Critical couplings of the well e^(−3r) (1 − e^(−r))², from Birman–Schwinger traces

In the continuum in three dimensions, H = −∇² − g v(r) (ħ = 1, mass ½), with v(r) = e^(−3r) (1 − e^(−r))². Bound states with ℓ = 0 appear at couplings g₁ < g₂ < …. Bound the first two from the sums Tₙ = Σⱼ gⱼ⁻ⁿ, then repeat for v multiplied by e^(−r) and for v multiplied by r.

Bounds are rounded outwards (lower ones down, upper ones up). Percentages come from the printed numbers.

At zero energy the reduced radial function obeys f″ = −g v f. Starting from f(∞) = 1, it is regular when the Jost function D(g) = f(0) vanishes. In f = Σ(−g)ⁿfₙ, with f₀ = 1, each fₙ₊₁ is v fₙ integrated twice from infinity. With D = Σ(−g)ⁿdₙ:

v f₀ = e^(−3r) − 2e^(−4r) + e^(−5r)
f₁ = e^(−3r)/9 − e^(−4r)/8 + e^(−5r)/25
d₁ = 1/9 − 1/8 + 1/25 = 47/1800 ≈ 0.02611111
v f₁ = e^(−6r)/9 − 25e^(−7r)/72 + 361e^(−8r)/900 − 41e^(−9r)/200 + e^(−10r)/25
f₂ = e^(−6r)/324 − 25e^(−7r)/3528 + 361e^(−8r)/57600 − 41e^(−9r)/16200 + e^(−10r)/2500
d₂ = 1/324 − 25/3528 + 361/57600 − 41/16200 + 1/2500 = 9649/70560000 ≈ 0.0001367489
d₃ ≈ 2.994317×10⁻⁷, d₄ ≈ 3.584880×10⁻¹⁰, d₅ ≈ 2.702456×10⁻¹³

Decimals are shown rounded, and later steps use unrounded values. D is the determinant Π(1 − g/gⱼ) of a positive kernel, so T₁ = d₁, T₂ = d₁T₁ − 2d₂, and so on by Newton's identities:

T₂ = 2209/3240000 − 9649/35280000 = 129641/317520000 ≈ 0.0004082924
T₃ ≈ 0.000010660968 − 3.570665×10⁻⁶ + 8.98295×10⁻⁷ ≈ 7.988598×10⁻⁶
T₄ ≈ 2.085912×10⁻⁷ − 5.583352×10⁻⁸ + 7.818495×10⁻⁹ − 1.433952×10⁻⁹ ≈ 1.591422×10⁻⁷
T₅ ≈ 3.177194×10⁻⁹

Positivity means Tₙ^(−1/n) < g₁ < Tₙ₋₁/Tₙ. By Bonferroni's inequalities, the first zero of D cut off at order n is a lower bound for odd n and an upper one for even n. A validated node count gives 50.072110 < g₁ < 50.072111, and brackets give each printed bound's relative error, from the middle of that interval.

n | Tₙ^(−1/n) | Tₙ₋₁/Tₙ | zero at order n
1 | 38.2 (24%) | none | 38.2 (24%)
2 | 49.48 (1.2%) | 64.0 (28%) | 53.1 (6.0%)
3 | 50.023 (0.098%) | 51.2 (2.3%) | 49.92 (0.30%)
4 | 50.0672 (0.0098%) | 50.20 (0.26%) | 50.0779 (0.012%)
5 | 50.07157 (0.0011%) | 50.089 (0.034%) | 50.07196 (0.00030%)

Four traces also define a 2×2 Ritz problem, (T₁ − gT₂)(T₃ − gT₄) = (T₂ − gT₃)², or g² − 771.1945g + 36146.73 = 0. Its roots G₁ ≈ 50.130 and G₂ ≈ 721.06 give g₁ ≤ 50.130, 2.2 times closer than T₃/T₄, and g₂ ≤ 722. Taking G₂⁻⁴ ≈ 3.70×10⁻¹² out of T₄ raises that trace's bound from 50.06724 to g₁ ≥ 50.06753, which removes 6.0% of its error. Taking G₁⁻² ≈ 0.00039793 out of T₂ gives g₂ ≥ 310, which is 14% below the node count's g₂ ≈ 358.50.

For v multiplied by e^(−r):
v f₀ = e^(−4r) − 2e^(−5r) + e^(−6r)
f₁ = e^(−4r)/16 − 2e^(−5r)/25 + e^(−6r)/36
d₁ = 1/16 − 2/25 + 1/36 = 37/3600 ≈ 0.01027778
v f₁ = e^(−8r)/16 − 41e^(−9r)/200 + 901e^(−10r)/3600 − 61e^(−11r)/450 + e^(−12r)/36
f₂ = e^(−8r)/1024 − 41e^(−9r)/16200 + 901e^(−10r)/360000 − 61e^(−11r)/54450 + e^(−12r)/5184
d₂ = 1/1024 − 41/16200 + 901/360000 − 61/54450 + 1/5184 = 44083/2090880000 ≈ 0.00002108347
d₃ ≈ 1.806195×10⁻⁸, d₄ ≈ 8.456199×10⁻¹²
T₂ = 1369/12960000 − 44083/1045440000 = 199049/3136320000 ≈ 0.00006346578
T₃ ≈ 6.522872×10⁻⁷ − 2.166912×10⁻⁷ + 5.418585×10⁻⁸ ≈ 4.897819×10⁻⁷
T₄ ≈ 5.033869×10⁻⁹ − 1.338079×10⁻⁹ + 1.856367×10⁻¹⁰ − 3.382480×10⁻¹¹ ≈ 3.847602×10⁻⁹
Then g² − 1965.336g + 233683.2 = 0, so 126.971 ≤ g₁ ≤ 127.13 and, from T₂, 793 ≤ g₂ ≤ 1839.

For v multiplied by r:
v f₀ = r e^(−3r) − 2r e^(−4r) + r e^(−5r)
f₁ = (2/27 + r/9)e^(−3r) − (1/16 + r/8)e^(−4r) + (2/125 + r/25)e^(−5r)
d₁ = 2/27 − 1/16 + 2/125 = 1489/54000 ≈ 0.02757407
v f₁ = (2r/27 + r²/9)e^(−6r) − (91r/432 + 25r²/72)e^(−7r) + (5807r/27000 + 361r²/900)e^(−8r) − (189r/2000 + 41r²/200)e^(−9r) + (2r/125 + r²/25)e^(−10r)
f₂ = (7/5832 + r/243 + r²/324)e^(−6r) − (1087/518616 + 1237r/148176 + 25r²/3528)e^(−7r) + (39473/27648000 + 5611r/864000 + 361r²/57600)e^(−8r) − (977/2187000 + 3341r/1458000 + 41r²/16200)e^(−9r) + (7/125000 + r/3125 + r²/2500)e^(−10r)
d₂ = 7/5832 − 1087/518616 + 39473/27648000 − 977/2187000 + 7/125000 ≈ 0.0001412788
d₃ ≈ 2.974750×10⁻⁷, d₄ ≈ 3.399266×10⁻¹⁰
T₂ = 2217121/2916000000 − 94957182941/336063168000000 ≈ 0.0004777720
T₃ ≈ 0.00001317412 − 3.895631×10⁻⁶ + 8.924250×10⁻⁷ ≈ 0.00001017091
T₄ ≈ 2.8045356×10⁻⁷ − 6.749904×10⁻⁸ + 8.20260×10⁻⁹ − 1.35971×10⁻⁹ ≈ 2.197974×10⁻⁷
Then g² − 767.3579g + 33335.06 = 0, so 46.1844 ≤ g₁ ≤ 46.227 and, from T₂, 319 ≤ g₂ ≤ 722.

In these two cases node counts give g₁ ≈ 126.982 and 46.1873, and g₂ ≈ 915.13 and 365.64, so g₂/g₁ goes from 7.16 to 7.21 and 7.92. Bargmann's 1/T₁ now falls short of g₁ by 23% and 21%, and T₂^(−1/2) by 1.1% and 0.95%.